Casimir bounds for Cr₅Cu₄ as a 9-site fragment of the honeycomb lattice

Sites 1, 2, 5, 6, 7 are Cr³⁺ (s = 3/2); sites 3, 4, 8, 9 are Cu²⁺ (s = 1/2). H = Σ J Sᵢ·Sⱼ over 8 bonds (model values, cm⁻¹):
J = 60 on 8–9
J = 20 on 6–7
J = 10 on 1–3, 2–3, 3–6, 4–5
J = −10 on 4–7, 6–8
Bound E₀, the lowest of its 16,384 energies, by splitting H into solvable pieces.

Bounds are rounded outwards (lower ones down, upper ones up). Gaps, the slack and its shares come from the printed numbers.

If H is a sum of pieces, E₀ is at least the sum of their lowest eigenvalues. S(A) sums the spins on the sites A, so S(A)² = Σ s(s+1) + 2Σ Sᵢ·Sⱼ. Two such spins of sizes a and b, coupled to c (written a ⊗ b → c), have S(A)·S(B) = [c(c+1) − a(a+1) − b(b+1)]/2. Images are under (1 2).

Minimizing each bond, E₀ ≥ −4×10×(1/2)×(3/2 + 1) − 2×10×(1/2)×(3/2) − 20×(3/2)×(3/2 + 1) − 60×(1/2)×(1/2 + 1) = −185. That would need S₃·S(1,2,6) = −3×1.25 = −3.75, below its minimum −2.75.

A star is a site with some of its neighbours. A linear program shares the couplings among stars:
  10 S₃·S(1,2,6) ≥ −10×(1/2)×(9/2 + 1) = −27.5
  10 S₄·S₅ ≥ −10×(1/2)×(3/2 + 1) = −12.5
  −10 S₄·S₇ ≥ −10×(1/2)×(3/2) = −7.5
  20 S₆·S₇ ≥ −20×(3/2)×(3/2 + 1) = −75
  −10 S₆·S₈ ≥ −10×(3/2)×(1/2) = −7.5
  60 S₈·S₉ ≥ −60×(1/2)×(1/2 + 1) = −45
So E₀ ≥ −27.5 − 12.5 − 7.5 − 75 − 7.5 − 45 = −175.

Any state's mean energy bounds E₀ from above. A collinear state with 3, 4, 7, 9 down satisfies every bond and gives −45 − 15 − 6×7.5 = −105. In a coupled state Sᵢ acts as gᵢS(A) (projection theorem), with g = 1 at first. Joining A to B adds the energy K times the product S(A)·S(B), where K = Σ J gᵢgⱼ over the bonds between them:
  Align S(1,2) to 3: g = 1/2.
  S₈ with S₉, 1/2 ⊗ 1/2 → 0: product (0 − 0.75 − 0.75)/2 = −0.75, K = 60, energy −45.
  S₄ with S₅, 1/2 ⊗ 3/2 → 1: product (2 − 0.75 − 3.75)/2 = −1.25, K = 10, energy −12.5; g scales by (0.75 − 1.25)/2 = −1/4 and 5/4.
  S₆ with S₇, 3/2 ⊗ 3/2 → 0: product (0 − 3.75 − 3.75)/2 = −3.75, K = 20, energy −75.
  S(1,2) with S(4,5), 3 ⊗ 1 → 2: product (6 − 12 − 2)/2 = −4, K = 0, energy 0; g scales by (12 − 4)/6 = 4/3 and −1/3.
  S(1,2,4,5) with S₃, 2 ⊗ 1/2 → 3/2: product (3.75 − 6 − 0.75)/2 = −1.5, K = 2×10×(2/3) = 40/3, energy −20.
So E₀ ≤ −45 − 12.5 − 75 − 20 = −152.5, with S = 3/2 carried by S(1…5).

method | certified E₀ | relative gap to −159.22
8 bonds | ≥ −185.00 | 16%
+ 11 stars | ≥ −175.00 | 9.9%
+ mixtures of S(A)², S(B)², S(A)·S(B) (0.5 s) | ≥ −175.00 | 9.9%
SDP, ⟨O†O⟩ ≥ 0 for O linear in the spins (29 moments, <0.1 s) | ≥ −220.63 | 39%
SDP, O quadratic (382 moments, 0.2 s) | ≥ −159.88 | 0.41%
collinear | ≤ −105.00 | 34%
coupled | ≤ −152.50 | 4.2%
diagonalization (blocks ≤ 512, 0.2 s) | −159.23 to −159.22 | 0

Uncertified ⟨Sᵢ·Sⱼ⟩, averaged over images, in the ground state (coupled state in brackets): −0.95 (−1.00) on 1–3, −0.56 (0.00) on 3–6, −1.19 (−1.25) on 4–5, 0.47 (0.00) on 4–7, −3.58 (−3.75) on 6–7, 0.21 (0.00) on 6–8, −0.74 (−0.75) on 8–9. The last split's slack, −159.22 + 175 = 15.78, divides among its pieces by how far their means in that state (from unrounded correlations) exceed their minima:
piece | mean | minimum | share with images
−10 S₆·S₈ | −2.1 | −7.5 | 34%
20 S₆·S₇ | −71.65 | −75 | 21%
−10 S₄·S₇ | −4.65 | −7.5 | 18%
10 S₃·S(1,2,6) | −24.7 | −27.5 | 18%
60 S₈·S₉ | −44.22 | −45 | 5%
10 S₄·S₅ | −11.92 | −12.5 | 4%

Diagonalization finds S = 7/2 for the ground state, not the coupled state's 3/2. It puts other total spins, led by 5/2, above −158.12, so at least 1.1 cm⁻¹ higher.